The order of the levels of a charge with two screening lengths

In the continuum in three dimensions, H = −½∇² + V(r) in atomic units, with V(r) = −(30e^(−r) + 10e^(−10r))/r. A level's label starts with its number of radial nodes plus ℓ + 1. In what order do the lowest levels come, and how short a proof does each step have?

Bounds are rounded outwards (lower ones down, upper ones up), and each staircase's heights away from the curve that it bounds, sometimes with an extra margin. Gaps between levels come from the printed numbers.

At a fixed energy ε, w = √r times the radial function obeys w″ = Qw in the variable ln r, with Q = (ℓ + ½)² + 2r²(V − ε). By Sturm's theorem its zeros count the sector's levels below ε, and raising Q can only remove zeros. So a staircase above Q can prove that one level is below ε, and a staircase below Q that the next is above. The table lists consecutive levels from a validated integration, with the running number of states, not counting spin. It then gives the gap to the next level, between the middles of their intervals and relative to the lower one's binding energy, a separating ε, and the fewest steps found for the two staircases, with at most 60 each and round radii.

level | E between | states | gap | ε | steps
1s | −686.7 and −686.6 | 1 | 83% | −289 | 5 + 4
2s | −119.24 and −119.23 | 2 | 4.5% | – | none found
2p | −113.93 and −113.92 | 5 | 70% | −74 | 6 + 6
3s | −33.68 and −33.67 | 6 | 6.4% | – | none found
3p | −31.54 and −31.53 | 9 | 12% | −28.9 | 40 + 36
3d | −27.79 and −27.78 | 14 | 63% | −19 | 7 + 11
4s | −10.193 and −10.192 | 15 | 9.0% | – | none found
4p | −9.274 and −9.273 | 18 | 17% | −8.2 | 56 + 60
4d | −7.709 and −7.708 | 23 | – | – | –

Three of these pairs of staircases are written out below. On a step of height ±k², let a be k times its length in ln r. Then y = w′/w becomes k(y + k tanh a)/(k + y tanh a) for +k², and k(y − k tan a)/(k + y tan a) for −k². A finite first step starts w at y = k, and the last step adds a zero if it's entered with y < −k. A wall is an infinitely high step, which starts w at zero or ends the count. Each row gives the radius where a step ends, its height (proved in interval arithmetic), a, the new y and the zeros so far. The proof itself uses unrounded a and y.

For 1s < −289, Q = 0.25 + 578r² − 60r e^(−r) − 20r e^(−10r), and a staircase above Q must give at least one zero:
r | height | a | y | zeros
0.0099 | 0.26 | – | 0.5099 | 0
0.024 | −0.46 | 0.6006 | 0.02991 | 0
0.08 | −1.2 | 1.319 | −3.821 | 0
0.165 | 6.96 | 1.910 | 3.356 | 1
∞ | wall | – | – | 1

For 2s > −289, Q = 0.25 + 578r² − 60r e^(−r) − 20r e^(−10r), and a staircase below Q must give at most one zero:
r | height | a | y | zeros
0.00265 | 0.04 | – | 0.2000 | 0
0.0105 | −0.5 | 0.9736 | −0.5931 | 0
0.125 | −1.77 | 3.295 | −0.8586 | 1
∞ | 1.94 | – | k ≈ 1.393 | 1

For 2p < −74, Q = 2.25 + 148r² − 60r e^(−r) − 20r e^(−10r), and a staircase above Q must give at least one zero:
r | height | a | y | zeros
0.032 | 2.26 | – | 1.503 | 0
0.055 | 0.08 | 0.1532 | 0.8553 | 0
0.08 | −1.06 | 0.3858 | 0.3269 | 0
0.21 | −1.95 | 1.348 | −2.868 | 0
0.34 | 4.62 | 1.036 | 33.60 | 1
∞ | wall | – | – | 1

For 3s > −74, Q = 0.25 + 148r² − 60r e^(−r) − 20r e^(−10r), and a staircase below Q must give at most two zeros:
r | height | a | y | zeros
0.0024 | 0.06 | – | 0.2449 | 0
0.0078 | −0.35 | 0.6973 | −0.1861 | 0
0.018 | −1.07 | 0.8650 | −1.774 | 0
0.065 | −3.46 | 2.388 | −0.01610 | 1
0.34 | −4.85 | 3.644 | −1.230 | 2
∞ | 2.61 | – | k ≈ 1.616 | 2

For 3d < −19, Q = 6.25 + 38r² − 60r e^(−r) − 20r e^(−10r), and a staircase above Q must give at least one zero:
r | height | a | y | zeros
0.1 | 6.26 | – | 2.502 | 0
0.165 | 0.47 | 0.3433 | 1.237 | 0
0.24 | −1.74 | 0.4943 | 0.3495 | 0
0.45 | −3.32 | 1.145 | −2.580 | 0
0.57 | −0.78 | 0.2088 | −7.260 | 0
0.91 | 15.74 | 1.856 | 4.688 | 1
∞ | wall | – | – | 1

For 4s > −19, Q = 0.25 + 38r² − 60r e^(−r) − 20r e^(−10r), and a staircase below Q must give at most three zeros:
r | height | a | y | zeros
0.0018 | 0.1 | – | 0.3162 | 0
0.0044 | −0.1 | 0.2827 | 0.1739 | 0
0.0082 | −0.4 | 0.3937 | −0.07974 | 0
0.015 | −0.9 | 0.5729 | −0.7314 | 0
0.0265 | −1.7 | 0.7420 | −3.967 | 0
0.074 | −4.4 | 2.154 | −0.2038 | 1
0.11 | −6 | 0.9710 | −4.310 | 1
0.58 | −10.2 | 5.310 | 0.1288 | 3
0.71 | −6.5 | 0.5156 | −1.279 | 3
0.9 | −1.6 | 0.2999 | −2.431 | 3
∞ | 9 | – | k ≈ 3.000 | 3